Quantum bond vibrations in an acyclic C₁₄H₁₆ skeleton

In a Su–Schrieffer–Heeger model without Coulomb terms, 14 π electrons in all, each of spin ½, move on 14 carbon atoms, bonded along 1–2–3–4–5–6–7–8–9–10–11–12, 3–14, 10–13. The one-electron matrix h has −t on each of the 13 bonds, and each t is the coordinate of its own untruncated oscillator, with the potential (t − 1)²/κ and the quantum ω. In units of an unstrained bond's hopping, κ = 0.8 and ω = 0.2. Enclose the ground energy E, counted from the free oscillators' zero-point energy.

Bounds are rounded outwards (lower ones down, upper ones up), and both terms of a bond's energy are rounded so as to lower it. The tables' gaps come from the printed numbers.

At t = 1, det(x + h) = (x² − x − 1)(x² + x − 1)(x⁵ − 5x³ + 4x − 1)(x⁵ − 5x³ + 4x + 1). The occupied Hückel levels are −2.038, −1.954, −1.618, −1.151, −0.791, −0.618, −0.276, which give −16.892. A Lewis structure that doubles 1–2, 3–14, 4–5, 6–7, 8–9, 10–13, 11–12, at t = 1.8, gives E ≤ −7·2.8 = −19.6.

At any geometry the electrons' energy is at least −tr|X|, with X = h − μ, and tr|X| ≤ tr(A + XA⁻¹X)/2 for every matrix A > 0. That is quadratic in the t's, so H lies above a set of softened harmonic oscillators. For μ = 0 and a diagonal A, each atom adds −A/2. A bond gains −ct², with c the mean of 1/A on its two atoms, and its ground energy is −c/(1 − κc) + (ω/2)(√(1 − κc) − 1).
A = 2.2, as in McClelland's bound, gives E ≥ −14·1.1 − 13(0.7143 + 0.0203) = −24.9498. Better, take A = 1.7 on the four atoms with one bond, 2.2 on the eight atoms with two bonds and 2.7 on the two atoms with three bonds:
two bonds of type 1–2: c = 195/374, 1 − κc = 109/187, energy −0.8945 − 0.0237
two bonds of type 1–3: c = 220/459, 1 − κc = 283/459, energy −0.7774 − 0.0215
five bonds of type 2–2: c = 5/11, 1 − κc = 7/11, energy −0.7143 − 0.0203
four bonds of type 2–3: c = 245/594, 1 − κc = 199/297, energy −0.6156 − 0.0182
So E ≥ −(4·1.7 + 8·2.2 + 2·2.7)/2 − 2·0.9182 − 2·0.7989 − 5·0.7346 − 4·0.6338 = −24.5424.

From above, relaxing the bonds to t = 1 + κp, with p the bond order, moves the levels to −3.01, −2.86, −2.44, −1.86, −1.42, −1.14, −0.66, at an elastic cost of 5.015. From the unrounded levels, that determinant gives E ≤ −21.770, and mixing in states with one phonon and one electron–hole pair gives E ≤ −21.841 (30 ms). The unrounded levels' HOMO–LUMO gap goes from 0.552 to 1.315. The tables give upper minus lower bound relative to the upper bound's gain over Hückel, here 4.949. The choice A = |X|, with μ at the Fermi level, makes the inequality exact at one geometry. At the relaxed one its diagonal is 1.66, 2.06, 2.35, 1.90, 1.99, 1.95, 1.95, 1.99, 1.90, 2.35, 2.06, 1.66, 1.48, 1.48. The first two rows are worked above, and each later bound is a separate certificate with a full matrix A.
A | E ≥ | gap
a number | −24.9498 | 63%
by number of bonds | −24.5424 | 55%
|X| with every t ≈ 1.52 | −29.792 | 161%
|X| at the relaxed geometry | −22.179 | 6.8%
optimized (8 ms) | −22.170 | 6.6%

At the relaxed geometry the comparison potential touches the true one and is convex, so for classical nuclei that geometry is the global minimum (to 10⁻⁶ in energy). The optimized A leaves frequencies of 0.53, 0.56, 0.59, 0.61, 0.67, 0.69, 0.69, 0.75, 0.76, 0.78, 0.80, 0.82, 0.83 times ω. Against the determinant it loses 0.400, 2.1% of that in the potential's minimum and 97.9% in zero-point energy, while the phonon admixture gains 0.071. Uncertified:
bonds | Hückel p | relaxed t | mean t in the lower bound
1–2, 11–12 | 0.91 | 1.76 | 1.74
2–3, 10–11 | 0.40 | 1.26 | 1.26
3–4, 9–10 | 0.46 | 1.29 | 1.31
3–14, 10–13 | 0.79 | 1.70 | 1.67
4–5, 8–9 | 0.76 | 1.68 | 1.64
5–6, 7–8 | 0.54 | 1.34 | 1.36
6–7 | 0.74 | 1.66 | 1.62

one change | range of relaxed t | E ≥, relaxed A | E ≥, optimized A | E ≤ | gap
ω = 0.03 | as above | −21.832 | −21.832 | −21.781 | 1.0%
ω = 0.3 | as above | −22.382 | −22.363 | −21.872 | 9.9%
ω = 0.5 | as above | −22.790 | −22.739 | −21.930 | 16%
ω = 1 | as above | −23.809 | −23.625 | −22.047 | 31%
κ = 0.1 | 1.04 to 1.09 | −17.560 | −17.559 | −17.500 | 9.7%
κ = 0.2 | 1.08 to 1.18 | −18.223 | −18.221 | −18.110 | 9.1%
κ = 0.3 | 1.11 to 1.28 | −18.885 | −18.881 | −18.724 | 8.6%
κ = 1.2 | 1.35 to 2.15 | −24.821 | −24.813 | −24.394 | 5.6%
κ = 1.5 | 1.40 to 2.44 | −26.816 | −26.808 | −26.339 | 5.0%